Temple's inequality for the spin-1/2 XXZ model on a graph of six sites and seven bonds

The bonds ⟨ij⟩ are 1–2, 2–3, 3–4, 3–5, 3–6, 4–6, 5–6. H = Σ J [Δ SᵢᶻSⱼᶻ − SᵢˣSⱼˣ − SᵢʸSⱼʸ], in the sector whose total Sᶻ is N below its maximum. Enclose the lowest eigenvalue E₀ for
  (a) N = 3; J = 4; Δ = −1/2
  (b) N = 3; J = 16 on 1–2, 3–6 and 4 elsewhere; Δ = 1
  (c) N = 3; J = 4; Δ = 1

Bounds on energies and overlaps are rounded outwards (lower ones down, upper ones up). Percentages come from the rounded numbers as printed.

(a) No off-diagonal element is positive, so by Perron–Frobenius some ground state is nonnegative and has every symmetry. Up to the site permutation (4 5), and flipping all spins, the amplitudes (with their weights) are ψ₁ on ↓↓↓↑↑↑ (2), ψ₂ on ↓↓↑↓↑↑ (4), ψ₃ on ↓↓↑↑↑↓ (2), ψ₄ on ↓↑↓↓↑↑ (4), ψ₅ on ↓↑↓↑↑↓ (2), ψ₆ on ↓↑↑↓↓↑ (2), ψ₇ on ↓↑↑↓↑↓ (4). The weight w counts the configurations that share an amplitude. H is symmetric for the squared norm Σ wψ², and ⟨H⟩ = Σ wψ(Hψ)/Σ wψ². On the amplitudes, H acts as
  (Hψ)₁ = −(1/2)ψ₁ − 4ψ₂ − 2ψ₃
  (Hψ)₂ = −2ψ₁ − (1/2)ψ₂ − 2ψ₃ − 2ψ₄
  (Hψ)₃ = −2ψ₁ − 4ψ₂ + (1/2)ψ₃ − 2ψ₅
  (Hψ)₄ = −2ψ₂ + (3/2)ψ₄ − 2ψ₅ − 2ψ₆ − 4ψ₇
  (Hψ)₅ = −2ψ₃ − 4ψ₄ + (5/2)ψ₅ − 2ψ₆ − 4ψ₇
  (Hψ)₆ = −4ψ₄ − 2ψ₅ + (3/2)ψ₆ − 4ψ₇
  (Hψ)₇ = −4ψ₄ − 2ψ₅ − 2ψ₆ + (1/2)ψ₇

Delete row and column 4. What is left maps (5, 4, 5, 3, 2, 2) to (−57/2, −22, −59/2, −29/2, −11, −9), so none of its levels is below the smallest entry-by-entry ratio of the second vector to the first (Barta). By interlacing, the second level of these equations is at least β = −59/10. Then ⟨(H − E₀)(H − β)⟩ ≥ 0 gives E₀ ≥ ⟨H⟩ − σ²/(β − ⟨H⟩), for a state of variance σ² with ⟨H⟩ < β (Temple), while E₀ ≤ ⟨H⟩.

ψ = (1, 1, 1, 2, 2, 2, 2) has Hψ = (−13/2, −17/2, −19/2, −15, −17, −17, −15), and
  ⟨ψ|ψ⟩ = 2 + 4 + 2 + 16 + 8 + 8 + 16 = 56
  ⟨ψ|Hψ⟩ = −13 − 34 − 19 − 120 − 68 − 68 − 120 = −442
  ⟨Hψ|Hψ⟩ = 169/2 + 289 + 361/2 + 900 + 578 + 578 + 900 = 3510
So ⟨H⟩ = −442/56 = −221/28 ≤ −7.8928 and σ² = 3510/56 − (442/56)² ≈ 0.3814. In terms of the three sums, Temple's bound is (β⟨ψ|Hψ⟩ − ⟨Hψ|Hψ⟩)/(β⟨ψ|ψ⟩ − ⟨ψ|Hψ⟩), so E₀ ≥ [−(59/10)·(−442) − 3510]/[−(59/10)·56 + 442] = −4511/558 ≥ −8.0843.

ψ = (6, 7, 8, 12, 13, 13, 12) has Hψ = (−47, −111/2, −62, −96, −211/2, −205/2, −94), and
  ⟨ψ|ψ⟩ = 72 + 196 + 128 + 576 + 338 + 338 + 576 = 2224
  ⟨ψ|Hψ⟩ = −564 − 1554 − 992 − 4608 − 2743 − 2665 − 4512 = −17638
  ⟨Hψ|Hψ⟩ = 4418 + 12321 + 7688 + 36864 + 44521/2 + 42025/2 + 35344 = 139908
So ⟨H⟩ = −17638/2224 = −8819/1112 ≤ −7.9307 and σ² = 139908/2224 − (17638/2224)² ≈ 0.0114. Then E₀ ≥ [−(59/10)·(−17638) − 139908]/[−(59/10)·2224 + 17638] ≥ −7.9364. This state's squared overlap with the ground state is at least (β − ⟨H⟩)/(β − E₀) (Eckart), and so by the lower bound at least 0.997.

Hence −7.9364 ≤ E₀ ≤ −7.9307, a gap of 0.077% of the trial energy's depth below the best unsymmetrized configuration (at −1/2). Numerically (uncertified) E₀ ≈ −7.93180, so the lower bound has 81% of the slack.

(b) Now
  (Hψ)₁ = ψ₁ − 4ψ₂ − 8ψ₃
  (Hψ)₂ = −2ψ₁ + 7ψ₂ − 2ψ₃ − 2ψ₄
  (Hψ)₃ = −8ψ₁ − 4ψ₂ − ψ₃ − 2ψ₅
  (Hψ)₄ = −2ψ₂ − 9ψ₄ − 2ψ₅ − 2ψ₆ − 16ψ₇
  (Hψ)₅ = −2ψ₃ − 4ψ₄ − 5ψ₅ − 8ψ₆ − 4ψ₇
  (Hψ)₆ = −4ψ₄ − 8ψ₅ − 3ψ₆ − 4ψ₇
  (Hψ)₇ = −16ψ₄ − 2ψ₅ − 2ψ₆ − 7ψ₇

Delete row and column 7. What is left maps (2, 1, 2, 3, 5, 4) to (−18, −7, −32, −47, −73, −64), so β = −16.

ψ = (0, 0, 0, 2, 1, 1, 2) has Hψ = (0, −4, −2, −54, −29, −27, −50), and
  ⟨ψ|ψ⟩ = 16 + 2 + 2 + 16 = 36
  ⟨ψ|Hψ⟩ = −432 − 58 − 54 − 400 = −944
  ⟨Hψ|Hψ⟩ = 64 + 8 + 11664 + 1682 + 1458 + 10000 = 24876
So ⟨H⟩ = −944/36 = −236/9 ≤ −26.2222 and σ² = 24876/36 − (944/36)² ≈ 3.3951. Then E₀ ≥ [−16·(−944) − 24876]/[−16·36 + 944] = −2443/92 ≥ −26.5544.

ψ = (0, 1, 1, 16, 9, 8, 15) has Hψ = (−12, −27, −23, −420, −235, −220, −395), and
  ⟨ψ|ψ⟩ = 4 + 2 + 1024 + 162 + 128 + 900 = 2220
  ⟨ψ|Hψ⟩ = −108 − 46 − 26880 − 4230 − 3520 − 23700 = −58484
  ⟨Hψ|Hψ⟩ = 288 + 2916 + 1058 + 705600 + 110450 + 96800 + 624100 = 1541212
So ⟨H⟩ = −58484/2220 ≤ −26.3441 and σ² = 1541212/2220 − (58484/2220)² ≈ 0.2257. Then E₀ ≥ [−16·(−58484) − 1541212]/[−16·2220 + 58484] ≥ −26.3660. This state's squared overlap with the ground state is at least 0.997.

Hence −26.3660 ≤ E₀ ≤ −26.3441, a gap of 0.13% of the trial energy's depth below the best unsymmetrized configuration (at −9). Numerically E₀ ≈ −26.3524, so the lower bound has 62% of the slack.

(c) Now
  (Hψ)₁ = ψ₁ − 4ψ₂ − 2ψ₃
  (Hψ)₂ = −2ψ₁ + ψ₂ − 2ψ₃ − 2ψ₄
  (Hψ)₃ = −2ψ₁ − 4ψ₂ − ψ₃ − 2ψ₅
  (Hψ)₄ = −2ψ₂ − 3ψ₄ − 2ψ₅ − 2ψ₆ − 4ψ₇
  (Hψ)₅ = −2ψ₃ − 4ψ₄ − 5ψ₅ − 2ψ₆ − 4ψ₇
  (Hψ)₆ = −4ψ₄ − 2ψ₅ − 3ψ₆ − 4ψ₇
  (Hψ)₇ = −4ψ₄ − 2ψ₅ − 2ψ₆ − ψ₇

Delete row and column 4. What is left maps (1, 1, 2, 5, 3, 2) to (−7, −5, −18, −43, −27, −18), so β = −9.

ψ = (0, 1, 1, 3, 4, 3, 2) has Hψ = (−6, −7, −13, −33, −48, −37, −28), and
  ⟨ψ|ψ⟩ = 4 + 2 + 36 + 32 + 18 + 16 = 108
  ⟨ψ|Hψ⟩ = −28 − 26 − 396 − 384 − 222 − 224 = −1280
  ⟨Hψ|Hψ⟩ = 72 + 196 + 338 + 4356 + 4608 + 2738 + 3136 = 15444
So ⟨H⟩ = −1280/108 = −320/27 ≤ −11.8518 and σ² = 15444/108 − (1280/108)² ≈ 2.5336. Then E₀ ≥ [−9·(−1280) − 15444]/[−9·108 + 1280] = −981/77 ≥ −12.7403.

ψ = (1, 2, 3, 8, 12, 9, 7) has Hψ = (−13, −22, −37, −98, −144, −111, −81), and
  ⟨ψ|ψ⟩ = 2 + 16 + 18 + 256 + 288 + 162 + 196 = 938
  ⟨ψ|Hψ⟩ = −26 − 176 − 222 − 3136 − 3456 − 1998 − 2268 = −11282
  ⟨Hψ|Hψ⟩ = 338 + 1936 + 2738 + 38416 + 41472 + 24642 + 26244 = 135786
So ⟨H⟩ = −11282/938 = −5641/469 ≤ −12.0277 and σ² = 135786/938 − (11282/938)² ≈ 0.0952. Then E₀ ≥ [−9·(−11282) − 135786]/[−9·938 + 11282] = −4281/355 ≥ −12.0592. This state's squared overlap with the ground state is at least 0.989.

Hence −12.0592 ≤ E₀ ≤ −12.0277, a gap of 0.45% of the trial energy's depth below the best unsymmetrized configuration (at −5). Numerically E₀ ≈ −12.0343, so the lower bound has 79% of the slack.